Raising a lower bound a few pairs of Majorana operators at a time: 2 electrons in 4 orbitals of ArNa₂ as a straight Na–Ar–Na chain with spacing 2.80 Å

ArNa₂, as a straight Na–Ar–Na chain with spacing 2.80 Å. It lies along z. We keep 2 electrons in 4 atom-centred combinations of RHF/cc-pVDZ orbitals, and freeze the other 38. They are 1 = s(Na1), 2 = s(Na3), 3 = px(Na1), 4 = py(Na1).

Let a_p and b_p remove an up and a down electron from orbital p, and E_pq = a_p†a_q + b_p†b_q. Then H = Σ h_pq E_pq + ½ Σ (pq|rs) (E_pq E_rs − δ_qr E_ps) is defined by these rounded integrals, with h_pq = h_qp and (pq|rs) = (qp|rs) = (rs|pq). Any others are set to zero. That can drop small repulsion integrals. With that and the rounding, this H is only a model of the active space. Energies are in millihartree.
h11 = −270, h22 = −270, h33 = −193, h44 = −193, h12 = −35
(11|11) = 208, (11|22) = 106, (11|33) = 177, (11|44) = 177, (22|22) = 208, (22|33) = 92, (22|44) = 92, (33|33) = 172, (33|44) = 152, (44|44) = 172
(12|12) = 2, (13|13) = 38, (14|14) = 38, (34|34) = 10
(11|12) = −8, (22|12) = −8, (33|12) = −4, (44|12) = −4

Number the spin orbitals so that c_p = a_p and c_(p+4) = b_p. Take the Majorana operators x_j = c_j† + c_j and w_j = c_j† − c_j, the second without its usual factor of i, to keep everything real. They all anticommute, and x_j† = x_j, w_j† = −w_j, x_j² = 1 and w_j² = −1. The occupation of spin orbital j is (1 − x_j w_j)/2. Then H is the average of this sum and its image under the exchange of up and down, j ↔ j + 4:
16 − 255 x1w1 + 51 x1w2 − 51 w1x2 − 123 x2w2 − 290 x3w3 − 290 x4w4 + 52 x1w1x2w2 + 69.5 x1w1x3w3 + 69.5 x1w1x4w4 + 52 x1w1x5w5 − 4 x1w2x5w5 + 4 w1x2x5w5 + 53 x1w1x6w6 + 88.5 x1w1x7w7 + 88.5 x1w1x8w8 − 2 x1w2x3w3 − 2 x1w2x4w4 + 0.5 x1w2x5w6 − x1w2w5x6 − 4 x1w2x6w6 − 2 x1w2x7w7 − 2 x1w2x8w8 + 9.5 x1w3x5w7 − 19 x1w3w5x7 + 9.5 x1w4x5w8 − 19 x1w4w5x8 + 2 w1x2x3w3 + 2 w1x2x4w4 + 0.5 w1x2w5x6 + 4 w1x2x6w6 + 2 w1x2x7w7 + 2 w1x2x8w8 + 9.5 w1x3w5x7 + 9.5 w1x4w5x8 + 46 x2w2x3w3 + 46 x2w2x4w4 + 52 x2w2x6w6 + 46 x2w2x7w7 + 46 x2w2x8w8 + 71 x3w3x4w4 + 43 x3w3x7w7 + 76 x3w3x8w8 + 2.5 x3w4x7w8 − 5 x3w4w7x8 + 2.5 w3x4w7x8 + 43 x4w4x8w8

E₀ is the lowest energy of this finite-basis H for N↑ = 1 up and N↓ = 1 down electrons. ⟨H⟩ is linear in the moments, the expectation values of products of Majorana operators. As H is real, we can take the state to be real. Then products that are minus their own adjoint have moment zero, and so do those that change N↑ by an odd number. We also average the state over the exchange, so that images have the same moment. Minimizing ⟨H⟩ over all values of the moments that meet a chosen set of necessary conditions is a semidefinite program, and gives a lower bound (the moment or sum-of-squares hierarchy, or bootstrap).

The conditions that we impose are:
- Box bounds: every moment is within ±1.
- The square O†O has ⟨O†O⟩ ≥ 0 for every real combination O of the operators in a chosen basis, so that their moment matrix ⟨A†B⟩ is positive semidefinite. The basis can hold 1 and any product of two Majorana operators. The matrix has two blocks: mixed, for those that change N↑ by one, and same-spin, for the others. A moment enters the program when it first appears in H or in a condition, so a larger basis can bring new unknowns. So we test a candidate on the known part of its matrix, leaving out the operators whose products with it are new moments.
- Sum rules: ⟨(2N↑ − 2)P⟩ = ⟨(2N↓ − 2)P⟩ = 0 for every operator P that the basis can hold, where 2N↑ = 4 − x1w1 − x2w2 − x3w3 − x4w4 and 2N↓ = 4 − x5w5 − x6w6 − x7w7 − x8w8.

This H is small enough to diagonalize, so we do that first. To make a trial state, we take the main kets of the exact lowest state, and optimize and round their amplitudes. This trial state, which we don't normalize, gives an upper bound. Its kets give the occupations of the spin orbitals, whose creators stand in that order.
ψ = 50|01001000⟩ + 50|10000100⟩ + 30|10001000⟩ + 28|01000100⟩ − 4|00100010⟩ − 4|00010001⟩
Its energy is U ≈ −482.325. By the gap we mean U minus the lower bound, and by a gain or loss a rise or fall of the lower bound. We also use E₀ to judge our progress and decide when to stop.

We start with these operators in the basis:
Block same-spin: 1, x1w1, x1x2, x1w2, x1x3, x1w3, x1x4, x1w4, w1x2, w1w2, w1x3, w1w3, w1x4, w1w4, x2w2, x2x3, x2w3, x2x4, x2w4, w2x3, w2w3, w2x4, w2w4, x3w3, x3x4, x3w4, w3x4, w3w4, x4w4
The bound is then −617.0.

At each step we look for single operators or small groups that would rule out the current minimizer, and shortlist them, mainly by cheap estimates that use ψ. We try each candidate by solving again, and keep the one that raises the bound most per operator. Those that we show or work through are picked afterwards: the winner, and a sample that favours large gains and violations. Choices are made before rounding, and ties or very near ties are broken arbitrarily. Gains, losses and computed bounds follow from the rounded gaps, so a very small gain or loss shows as zero. Moments, matrix entries, weights and other diagnostics are each rounded from unrounded values, so they can disagree in the last digits, or show as zero when small. Numbers are computed in floating point unless they are called proved. Proved bounds are rounded outwards, and the windows between them come from the printed numbers. By the minimizer we mean the optimal moments, taken near their analytic centre if they aren't unique.

The dual solution is a certificate: it writes ⟨H⟩ as the bound plus nonnegative terms, such as weighted squares. A term's slack is its value in ψ, so the slacks add up to the gap and show where the bound, or ψ, falls short. In a tight certificate, an operator's square can therefore have a large weight only if the operator nearly annihilates ψ. A certificate's split into squares isn't unique, so squares that we quote in different places can come from different splits.

Step 1. The gap is 134.7. We try 18 candidates.
Terms with most slack, taking at most one from each block: 47(1 + ⟨x2w2x6w6⟩) has 24; 19(1 − ⟨x1w3w5x7⟩) has 18; 19(1 − ⟨x1w4w5x8⟩) has 18.
The off-diagonal moments that lower the minimizer's energy most, relative to ψ, are ⟨x1w3w5x7⟩ = 1 (0.04 in ψ; coefficient −19 in ⟨H⟩, counting every term with this moment), ⟨x1w4w5x8⟩ = 1 (0.04 in ψ; coefficient −19 in ⟨H⟩) and ⟨x1w3x5w7⟩ = −1 (−0.04 in ψ; coefficient 9.5 in ⟨H⟩).
As a check, we then solve for each operator not yet in block same-spin, with these gains: x5w5 → 10.8; x5x6 → 0.0; x5w6 → 3.0; x5x7 → 0.0; x5w7 → 26.3; x5x8 → 0.0; x5w8 → 26.3; w5x6 → 3.0; w5w6 → 0.0; w5x7 → 26.3; w5w7 → 0.0; w5x8 → 26.3; w5w8 → 0.0; x6w6 → 41.7; x6x7 → 0.0; x6w7 → 0.0; x6x8 → 0.0; x6w8 → 0.0; w6x7 → 0.0; w6w7 → 0.0; w6x8 → 0.0; w6w8 → 0.0; x7w7 → 4.5; x7x8 → 0.0; x7w8 → 7.4; w7x8 → 7.4; w7w8 → 0.0; x8w8 → 4.5.
The best of these is also the best of our candidates. We keep x6w6.

Step 2. The gap is 93.0. We try 16 candidates, and show 11.
(a) The minimizer has ⟨x3w4w7x8⟩ = 1 (0.00 in ψ; coefficient −5 in ⟨H⟩) and ⟨x3w3⟩ = 1. For O = w4w7 + 0.7 x3x8 − 0.7 w4x7,
⟨O†O⟩ = 1.98 − 1.4⟨x3w4w7x8⟩ − 1.4⟨x3w3⟩ = 1.98 − 1.40 − 1.40 = −0.82, against 0.59 in ψ.
Adding x3x8, w4x7 and w4w7 would constrain ⟨x3w4w7x8⟩, whose box-bound term has slack 5. They gain 4.8.
(b) The minimizer has ⟨x1w3x5w7⟩ = −1 (−0.04 in ψ; coefficient 9.5 in ⟨H⟩), ⟨x1w3w5x7⟩ = 1 (0.04 in ψ; coefficient −19 in ⟨H⟩), ⟨x1w1⟩ = 0 and ⟨x1w1x3w3⟩ = 0. For O = x1w3 + x5w7 − 0.6 x1x3 − 0.6 w1x3,
⟨O†O⟩ = 2.72 + 2⟨x1w3x5w7⟩ − 1.2⟨x3w3⟩ − 1.2⟨x1w1x3w3⟩ − 1.2⟨x1w3w5x7⟩ + 0.72⟨x1w1⟩ = 2.72 − 2.00 − 1.20 + 0.00 − 1.20 + 0.00 = −1.68, against 1.4 in ψ.
Adding x5w7 would bring in 10 new moments, and constrain ⟨x1w3w5x7⟩ and ⟨x1w3x5w7⟩, whose box-bound terms have slack 18 + 9 = 27. It gains 22.7.
Gains from other candidates: x5w5 → 4.3; x5w6 → 2.8; x5w8 → 22.7; w5x6 → 2.8; w5x8 → 22.7; x7w7 → 0.5; x7w8 → 7.4; w7x8 → 7.4; x8w8 → 0.5.
We keep x5w7.

In tables, O combines the new operators, and perhaps some already in the basis, so that its square has a negative average at the minimizer.

Step 3. The gap is 70.3. We try 21 candidates, and show 6.
Terms with most slack: 19(1 − ⟨x1w4w5x8⟩) has 18; 10(1 + ⟨x1w4x5w8⟩) has 9.
Off the diagonal, the energy is lowered most by ⟨x1w4w5x8⟩ = 1 (0.04 in ψ; coefficient −19 in ⟨H⟩), ⟨x1w4x5w8⟩ = −1 (−0.04 in ψ; coefficient 9.5 in ⟨H⟩), ⟨w1x3w5x7⟩ = −1 (−0.04 in ψ; coefficient 9.5 in ⟨H⟩) and ⟨w1x4w5x8⟩ = −1 (−0.04 in ψ; coefficient 9.5 in ⟨H⟩).
The minimizer has ⟨x1w4x5w8⟩ = −1 (−0.04 in ψ; coefficient 9.5 in ⟨H⟩), ⟨x1w4w5x8⟩ = 1 (0.04 in ψ; coefficient −19 in ⟨H⟩) and ⟨x1w1x4w4⟩ = 0.07. For O = x5w8 + 0.7 x1w4 − 0.7 w1x4,
⟨O†O⟩ = 1.98 + 1.4⟨x1w4x5w8⟩ − 1.4⟨x1w4w5x8⟩ − 0.98⟨x1w1x4w4⟩ = 1.98 − 1.40 − 1.40 − 0.07 = −0.89, against 1.9 in ψ.
Adding x5w8 would bring in 9 new moments, and constrain ⟨x1w4w5x8⟩ and ⟨x1w4x5w8⟩, whose box-bound terms have slack 18 + 9 = 27. It gains 22.9.
Other candidates:
add | O | ⟨O†O⟩ | in ψ | gain
x5w6, w5x6, x8w8 | x1w2 + 0.9 x8w8 + 0.6 x5w6 − 0.6 w5x6 | −2.8 | 2.2 | 4.9
x5w8, w5x8 | x1w4 − w1x4 + x5w8 − w5x8 | −4.3 | 3.8 | 33.2
w5x6 | w5x6 − 0.9 x1w2 − 0.9 x3w3 | −2.3 | 1.5 | 2.9
w5x8 | w5x8 − 0.7 x1w4 + 0.7 w1x4 | −0.89 | 1.9 | 22.9
x3w7, x4x8, w4x8 | w4x8 + 0.7 x3w7 − 0.7 x4x8 | −0.82 | 0.59 | 4.8
We keep x5w8.

Step 4. The gap is 47.4. We try 24 candidates, and show 12.
Terms with most slack: 10(1 + ⟨w1x3w5x7⟩) has 9; 10(1 + ⟨w1x4w5x8⟩) has 9; 5.0(1 − ⟨x3w4w7x8⟩) has 5.
(a) The minimizer has ⟨w1x3w5x7⟩ = −1 (−0.04 in ψ; coefficient 9.5 in ⟨H⟩) and ⟨x3w3⟩ = 0.93. For O = w1x3 − 0.7 w1w3 + 0.7 w5x7,
⟨O†O⟩ = 1.98 − 1.4⟨x3w3⟩ + 1.4⟨w1x3w5x7⟩ = 1.98 − 1.30 − 1.40 = −0.72, against 0.54 in ψ.
Adding w5x7 would bring in 9 new moments, and constrain ⟨w1x3w5x7⟩, whose box-bound term has slack 9.2. It gains 10.3.
(b) The minimizer has ⟨x1w2w5x6⟩ = 1 (−0.99 in ψ; coefficient −1 in ⟨H⟩), ⟨x1w2x3w3⟩ = −0.81 and ⟨w1x2x7w7⟩ = 1. For O = w5x6 − 0.9 x1w2 − 0.9 x3w3,
⟨O†O⟩ = 2.62 − 1.8⟨x1w2w5x6⟩ − 1.8⟨w1x2x7w7⟩ + 1.62⟨x1w2x3w3⟩ = 2.62 − 1.80 − 1.80 − 1.31 = −2.29, against 1.5 in ψ.
Adding w5x6 would bring in 8 new moments, and constrain ⟨x1w2w5x6⟩, ⟨w1x2w5x6⟩, ⟨w1x2x7w7⟩ and ⟨w1x2x8w8⟩, whose box-bound terms have slack 2.0 + 1.0 + 0.3 + 0.3 = 3.6. It gains 3.2.
Gains from other candidates: x5w5 → 6.0; x5w6 → 3.2; x5w6, w5x6 and x7w7 → 5.3; x5x7 → 2.2; w5x8 → 10.3; x7w7 → 1.5; x7w8 → 5.5; w7x8 → 5.5; x8w8 → 1.5; x3x8, w3x8 and w4w7 → 3.1.
We keep w5x7. The new certificate has w5x7 in the square of x1w3 − w1x3 − 0.62 x1x3 − 0.45 w5x7 + …, with weight 10, and its cross terms with w5x7 supply all of the coefficient 9.5 of ⟨w1x3w5x7⟩ in ⟨H⟩.

Step 5. The gap is 37.1. We try 23 candidates, and show 11.
(a) The minimizer has ⟨x3w4w7x8⟩ = 1 (0.00 in ψ; coefficient −5 in ⟨H⟩), ⟨w3x4w7x8⟩ = −1 (0.00 in ψ; coefficient 2.5 in ⟨H⟩) and ⟨x3w3x4w4⟩ = 0.88. For O = x3w4 − w3x4 − w7x8,
⟨O†O⟩ = 3 − 2⟨x3w3x4w4⟩ − 2⟨x3w4w7x8⟩ + 2⟨w3x4w7x8⟩ = 3.00 − 1.76 − 2.00 − 2.00 = −2.76, against 1.0 in ψ.
Adding w7x8 would bring in 7 new moments, and constrain ⟨x3w4w7x8⟩ and ⟨w3x4w7x8⟩, whose box-bound terms have slack 5.0 + 2.5 = 7.5. It gains 5.5.
(b) The minimizer has ⟨w1x4w5x8⟩ = −1 (−0.04 in ψ; coefficient 9.5 in ⟨H⟩) and ⟨x4w4⟩ = 0.94. For O = w1x4 − 0.7 w1w4 + 0.7 w5x8,
⟨O†O⟩ = 1.98 − 1.4⟨x4w4⟩ + 1.4⟨w1x4w5x8⟩ = 1.98 − 1.32 − 1.40 = −0.74, against 0.54 in ψ.
Adding w5x8 would bring in 8 new moments, and constrain ⟨w1x4w5x8⟩, whose box-bound term has slack 9.2. It gains 10.1.
Gains from other candidates: x5w5 → 5.7; x5w5, x5w6 and w5x6 → 8.7; x5w6 → 3.0; x5x8 → 2.0; w5x6 → 3.0; x7w7 → 1.3; x7w8 → 5.5; x8w8 → 1.3; x3x8, w3x8 and w4w7 → 3.1.
We keep w5x8.

Step 6. The gap is 27.04. We try 22 candidates, and show 11.
Terms with most slack: 5.0(1 − ⟨x3w4w7x8⟩) has 5; the square of x1w4 − w1x4 − 0.65 x1x4 + 0.65 w1w4 + … with weight 11 has 3.8; 6.5(1 + ⟨x1w1x5w5⟩) has 3.3.
(a) The minimizer has ⟨x1w2x5w5⟩ = 0.50 (0.03 in ψ; coefficient −4 in ⟨H⟩), ⟨x1w1x5w5⟩ = −1 (−0.49 in ψ), ⟨x1w1x7w7⟩ = 0.42 (−0.02 in ψ), ⟨x1w1x3w3⟩ = 0.01 and ⟨x1w2x3w3⟩ = −0.82. For O = x5w5 − 0.8 x1w2 − 0.8 x3w3 + 0.7 x1w1,
⟨O†O⟩ = 2.77 − 1.6⟨x1w2x5w5⟩ − 1.6⟨x1w1x7w7⟩ + 1.4⟨x1w1x5w5⟩ + 1.28⟨x1w2x3w3⟩ − 1.12⟨x1w1x3w3⟩ = 2.77 − 0.80 − 0.67 − 1.40 − 1.05 − 0.01 = −1.16, against 1.0 in ψ.
Adding x5w5 would constrain ⟨x1w1x5w5⟩, whose box-bound term has slack 3.3. It gains 5.65.
(b) The minimizer has ⟨x1w2w5x6⟩ = 1 (−0.99 in ψ; coefficient −1 in ⟨H⟩) and ⟨w1x2x7w7⟩ = 1. For O = w5x6 − 0.9 x1w2 − 0.9 x3w3,
⟨O†O⟩ = 2.62 − 1.8⟨x1w2w5x6⟩ − 1.8⟨w1x2x7w7⟩ + 1.62⟨x1w2x3w3⟩ = 2.62 − 1.80 − 1.80 − 1.33 = −2.31, against 1.5 in ψ.
Adding w5x6 would bring in 6 new moments, and constrain ⟨x1w2w5x6⟩, ⟨w1x2w5x6⟩, ⟨w1x2x7w7⟩ and ⟨w1x2x8w8⟩, whose box-bound terms have slack 2.0 + 1.0 + 0.3 + 0.3 = 3.6. It gains 3.01.
Gains from other candidates: x5w6 → 3.01; x5w6, w5x6 and x7w7 → 5.05; x6w8 → 0.50; w6x7 → 0.50; x7w8 → 5.64; x7w8 and w7x8 → 9.40; w7x8 → 5.64; x8w8 → 1.26; x3x7, x3w7 and w4x8 → 3.21.
We keep x5w5. To see why x5w5 and x6w6 go together, note that x5w5|01001000⟩ = −x6w6|01001000⟩. So this ket of ψ is annihilated by x5w5 + x6w6. Its square averages to 0.019 in ψ, against 1.0 for x5w5 alone. The new certificate has x5w5 in the square of x2w2 + 0.96 x6w6 + 0.81 x5w5 − 0.21 x1w2 + …, with weight 5.9, and its cross terms with x5w5 supply −2.0 of the coefficient −4 of ⟨x1w2x5w5⟩ in ⟨H⟩.

Step 7. The gap is 21.39. We try 21 candidates, and show 9.
(a) The minimizer has ⟨x3w4w7x8⟩ = 1 (0.00 in ψ; coefficient −5 in ⟨H⟩) and ⟨x3w3⟩ = 0.96. For O = x3w7 − 0.7 x3x7 + 0.7 w4x8,
⟨O†O⟩ = 1.98 − 1.4⟨x3w3⟩ − 1.4⟨x3w4w7x8⟩ = 1.98 − 1.34 − 1.40 = −0.76, against 0.59 in ψ.
Adding x3x7, x3w7 and w4x8 would constrain ⟨x3w4w7x8⟩, whose box-bound term has slack 5.0. They gain 3.43.
(b) The minimizer has ⟨x3w4x7w8⟩ = −1 (0.00 in ψ; coefficient 2.5 in ⟨H⟩) and ⟨x3w3x4w4⟩ = 0.91. For O = x3w4 − w3x4 + x7w8,
⟨O†O⟩ = 3 − 2⟨x3w3x4w4⟩ + 2⟨x3w4x7w8⟩ − 2⟨x3w4w7x8⟩ = 3.00 − 1.82 − 2.00 − 2.00 = −2.82, against 1.0 in ψ.
Adding x7w8 would bring in 6 new moments, and constrain ⟨x3w4w7x8⟩ and ⟨x3w4x7w8⟩, whose box-bound terms have slack 5.0 + 2.5 = 7.5. It gains 5.87.
Gains from other candidates: x5w6 → 2.30; x5x7 → 0.00; w5x6 → 2.30; x6w7 → 0.47; x7w8 and w7x8 → 9.55; w7x8 → 5.87; x3w7, w3w7 and w4x8 → 3.43.
We keep x7w8. The new certificate has x7w8 in the square of w3x4 − 0.5 x3w4 − 0.34 x7w8 − 0.25 x3x4 + …, with weight 7.4, and its cross terms with x7w8 supply all of the coefficient −5 of ⟨x3w4w7x8⟩ in ⟨H⟩.

Step 8. The gap is 15.52. We try 23 candidates, and show 7.
Terms with most slack: the square of x1w4 − w1x4 − 0.73 x1x4 + 0.73 w1w4 + … with weight 11 has 3.5; 2.5(1 + ⟨w3x4w7x8⟩) has 2.5.
(a) The minimizer has ⟨x1w2x5w6⟩ = −1 (0.99 in ψ; coefficient 0.5 in ⟨H⟩), ⟨x1w2x3w3⟩ = −0.79 and ⟨x1w2x7w7⟩ = −0.80. For O = x1w2 + x5w6 + 0.9 x3w3,
⟨O†O⟩ = 2.81 + 2⟨x1w2x5w6⟩ + 1.8⟨x1w2x3w3⟩ + 1.8⟨x1w2x7w7⟩ = 2.81 − 2.00 − 1.42 − 1.44 = −2.05, against 1.7 in ψ.
Adding x5w6 would bring in 5 new moments, and constrain ⟨x1w2w5x6⟩ and ⟨x1w2x5w6⟩, whose box-bound terms have slack 2.0 + 1.0 = 3.0. It gains 2.28.
(b) The minimizer has ⟨w3x4w7x8⟩ = −1 (0.00 in ψ; coefficient 2.5 in ⟨H⟩), ⟨x3w3x4w4⟩ = 0.90 and ⟨x3w4w7x8⟩ = 0.23. For O = w3x4 + 0.8 w7x8 − 0.7 x3w4,
⟨O†O⟩ = 2.13 + 1.6⟨w3x4w7x8⟩ − 1.4⟨x3w3x4w4⟩ − 1.12⟨x3w4w7x8⟩ = 2.13 − 1.60 − 1.26 − 0.26 = −0.99, against 0.76 in ψ.
Adding w7x8 would bring in 6 new moments, and constrain ⟨w3x4w7x8⟩, whose box-bound term has slack 2.5. It gains 3.68.
Gains from other candidates: x5x7 → 0.00; w5x6 → 2.28; w6x8 → 0.47; w1x5, w1w6 and x2x5 → 1.25; w3x8, x4x7 and x4w7 → 1.69.
We keep w7x8. Note that w7x8|01001000⟩ = x7w8|01001000⟩. So this ket of ψ is annihilated by w7x8 − x7w8. Its square averages to 0.019 in ψ, against 1.0 for w7x8 alone. The new certificate has w7x8 in the square of x3w4 − w3x4 + x7w8 − w7x8, with weight 1.2, and its cross terms with w7x8 supply all of the coefficient 2.5 of ⟨w3x4w7x8⟩ in ⟨H⟩.

Step 9. The gap is 11.84. We try 21 candidates, and show 9.
(a) The minimizer has ⟨x1w2x5w6⟩ = −1 (0.99 in ψ; coefficient 0.5 in ⟨H⟩), ⟨x1w2x3w3⟩ = −0.80 and ⟨x1w2x7w7⟩ = −0.81. For O = x1w2 + x5w6 + 0.9 x3w3,
⟨O†O⟩ = 2.81 + 2⟨x1w2x5w6⟩ + 1.8⟨x1w2x3w3⟩ + 1.8⟨x1w2x7w7⟩ = 2.81 − 2.00 − 1.44 − 1.46 = −2.09, against 1.7 in ψ.
Adding x5w6 would bring in 4 new moments. It gains 2.28.
(b) The minimizer has ⟨x1w2w5x6⟩ = 1 (−0.99 in ψ; coefficient −1 in ⟨H⟩), ⟨x1w2⟩ = −0.80 and ⟨w1x2⟩ = 0.80. For O = w1w6 + x2x5 + 0.9 x2w6,
⟨O†O⟩ = 2.81 − 2⟨x1w2w5x6⟩ − 1.8⟨w1x2⟩ + 1.8⟨x1w2⟩ = 2.81 − 2.00 − 1.44 − 1.44 = −2.07, against 1.7 in ψ.
Adding w1w6, x2x5 and x2w6 gains 1.25.
Gains from other candidates: w5x6 → 2.28; w5w7 → 0.00; x6w8 → 0.46; w6x7 → 0.46; x7w7 → 0.69; x1x6, w2w5 and w2x6 → 1.25; w1x5, x2x5 and x2w6 → 1.25.
We keep x5w6. The new certificate has x5w6 in the square of x2w2 + 0.98 x1w1 − 0.7 x5w6 + 0.5 w1x2 − 1.34 + …, with weight 1.4, and its cross terms with x5w6 supply all of the coefficient −1 of ⟨x1w2w5x6⟩ in ⟨H⟩.

If a square averages to −v at the minimizer, forcing it up to zero should raise the bound by about kv²/2, where k is its stiffness. A new operator often gains more than that, since it allows other squares too. One extra solve gives the stiffness of every square: 1/k = gᵀ(∇²Φ)⁻¹g, where g is the gradient of that average with respect to the independent moments, and Φ = −μ Σ log det is the interior-point solver's barrier, summed over the blocks and scalar inequalities, at the central path's point with μ = gap/200. These estimates can be a poor guide, so we leave them out at steps where box bounds account for much of the gap.

Step 10. The gap is 9.56. We try 19 candidates, and show 7.
Terms with most slack: the square of x1w4 − w1x4 − 0.74 x1x4 + 0.74 w1w4 + … with weight 11 has 3.4; 0.50(1 + ⟨w1x2w5x6⟩) has 1.0.
Off the diagonal, the energy is lowered most by ⟨x1w3w5x7⟩ = 0.21 (0.04 in ψ; coefficient −19 in ⟨H⟩), ⟨x1w4w5x8⟩ = 0.21 (0.04 in ψ; coefficient −19 in ⟨H⟩) and ⟨x1w3x5w7⟩ = −0.21 (−0.04 in ψ; coefficient 9.5 in ⟨H⟩).
add | lowest eigenvector of the enlarged matrix | eigenvalue −v | eigenvector's square in ψ | k | kv²/2 | gain
x5x7, w5w7, x6x7 | 0.5 w5x7 − 0.4 x5w7 + 0.4 x5x7 − 0.3 x1w3 + … | −0.070 | 0.10 | 200 | 0.49 | 0.54
w5x6 | 0.7 w1x2 + 0.6 w5x6 − 0.2 x3w3 − 0.2 + … | −1.0 | 0.35 | 7.0 | 3.5 | 0.68
w5w6 | 0.5 x5w6 − 0.4 w5w6 − 0.3 x6w6 + 0.4 + … | −0.012 | 0.30 | 71 | 0.01 | 0.04
x7w7 | 0.7 x7w7 − 0.5 x4w4 + 0.4 x3w3 + 0.2 x5w6 + … | −0.10 | 0.049 | 38 | 0.19 | 0.87
x8w8 | 0.7 x8w8 − 0.5 x3w3 + 0.4 x4w4 + 0.2 x5w6 + … | −0.10 | 0.049 | 38 | 0.19 | 0.87
w1w5, w1x6, x2w5 | 0.6 w1x6 + 0.6 x2w5 + 0.5 w1w5 | −0.72 | 0.59 | 11 | 2.9 | 0.62
w1w5, w1x6, x2x6 | 0.6 w1w5 + 0.6 x2x6 + 0.5 w1x6 | −0.72 | 0.59 | 11 | 2.9 | 0.62
We keep x7w7. Note that x7w7|01001000⟩ = x4w4|01001000⟩. So this ket of ψ is annihilated by x7w7 − x4w4. Its square averages to 0.019 in ψ, against 1.0 for x7w7 alone. The new certificate has x7w7 in the square of x4w4 − x7w7 + 0.5 x1w1 + 0.5 x2w2 + …, with weight 5.0.

Step 11. The gap is 8.69. We try 16 candidates.
As a check, we then solve for each operator not yet in block same-spin, with these gains: x5x6 → 0.03; x5x7 → 0.00; x5x8 → 0.00; w5x6 → 0.68; w5w6 → 0.03; w5w7 → 0.00; w5w8 → 0.00; x6x7 → 0.00; x6w7 → 0.46; x6x8 → 0.00; x6w8 → 0.46; w6x7 → 0.46; w6w7 → 0.00; w6x8 → 0.46; w6w8 → 0.00; x7x8 → 0.00; w7w8 → 0.00; x8w8 → 0.00.
The best of these is also the best of our candidates. We keep w5x6. The new certificate has w5x6 in the square of x2w2 + 0.99 x6w6 + 0.48 w1x2 + 0.48 w5x6 − 1.69 + …, with weight 1.1, and its cross terms with w5x6 supply all of the coefficient 0.5 of ⟨w1x2w5x6⟩ in ⟨H⟩.

Steps 12 and 13, showing only what we keep:
step | gap | add | O | ⟨O†O⟩ | in ψ | gain
12 | 8.01 | x6w7 | x1w3 − 0.9 x1x3 − 0.4 w5x7 − 0.3 x6w7 + 0.2 x5w7 | −0.034 | 0.10 | 0.46
13 | 7.55 | x6w8 | x1w4 − 0.9 x1x4 − 0.4 w5x8 − 0.3 x6w8 + 0.2 x5w8 | −0.034 | 0.10 | 0.45

Step 14. The gap is 7.10. We try 10 candidates, and show 5.
Terms with most slack: the square of x1w4 − 0.84 x1x4 − 0.76 w1x4 + 0.59 w1w4 + … with weight 14 has 2.5.
Off the diagonal, the energy is lowered most by ⟨x1w3w5x7⟩ = 0.18 (0.04 in ψ; coefficient −19 in ⟨H⟩), ⟨x1w4w5x8⟩ = 0.18 (0.04 in ψ; coefficient −19 in ⟨H⟩) and ⟨x1w3x5w7⟩ = −0.18 (−0.04 in ψ; coefficient 9.5 in ⟨H⟩).
Gains from some candidates: x5x7 → 0.09; w5w7 → 0.09; x6x8 → 0.06; w6x7 → 0.13; w6x8 → 0.13.
A larger group can help where its members can't. So when progress is slow, we may also add many of a block's operators at once, and repeatedly drop those that the certificate needs least. Of the groups along the way that are small enough for one step (never over 14) and keep over 15% of the gain that the pruning starts with, we take the one that gains most per operator. Blocks that lack fewer than four operators are left out. A dash means that the operators added gain too little to be worth pruning, or that pruning left no such group. In block mixed the pruning starts from only 40 of the missing operators.
block | missing operators | gain from all | group left by pruning | its gain | per operator
same-spin | 15 | 0.27 | – | – | –
mixed | 64 | 7.10 | x1x5, x1w5, w1x5, w1w5, w1x6, w1w6, x2x5, x2w6, w2x6, w2w6, x3x7, x3w7 | 2.83 | 0.24
We keep x1x5, x1w5, w1x5, w1w5, w1x6, w1w6, x2x5, x2w6, w2x6, w2w6, x3x7 and x3w7.

With 25 operators added, the bound is −486.60 and the gap is 4.27. We stop here to keep the program small.

Gains from completing one block: same-spin → 1.35; mixed → 4.27.
Putting every allowed operator into the basis would leave a gap of 0.004.

To see which of the first 13 choices still matter, we take each out of the final basis in turn:
operators | gain when added | loss if removed now
x6w6 | 41.7 | 1.68
x5w7 | 22.7 | 8.87
x5w8 | 22.9 | 9.74
w5x7 | 10.3 | 2.10
w5x8 | 10.1 | 10.39
x5w5 | 5.65 | 0.89
x7w8 | 5.87 | 3.55
w7x8 | 3.68 | 3.55
x5w6 | 2.28 | 1.19
x7w7 | 0.87 | 0.51
w5x6 | 0.68 | 0.99
x6w7 | 0.46 | 1.51
x6w8 | 0.45 | 0.48

The sum-of-squares certificate for the conditions that we chose, rounded to rational numbers and verified in exact arithmetic, proves E₀ ≥ −486.60. These are some of its main squares:
weight | operator | slack
1909 | w2w4 − w2x4 − x2w4 + x2x4 + … | 0.002
41 | w1x4 − 0.9 w1w4 + 0.34 x2x4 − 0.27 x2w4 + … | 2.45
21 | x2w6 + 0.92 w2x6 + 0.52 w1w6 + 0.45 x2x5 + … | 0.38
14 | w2x3 − 0.98 w2w3 + 0.93 w1x3 − 0.93 w1w3 + … | 0.65
12 | x3w7 − 0.96 x3x7 + 0.7 w1x5 + 0.41 w1w6 + … | 0.36
6.2 | x2w2 + 0.84 w1w2 − 0.58 x1w2 − 0.43 x7w7 + … | 0.09
Note that w2w4|01001000⟩ = w2x4|01001000⟩. So this ket of ψ is annihilated by w2w4 − w2x4. Its square averages to 0.010 in ψ, against 1.0 for w2w4 alone.

With the trial state, we have proved −486.60 ≤ E₀ ≤ −482.32, a window of 4.28. Our earlier diagonalization gave E₀ ≈ −482.33, so the lower bound is off by 4.27 and the upper by 0.01.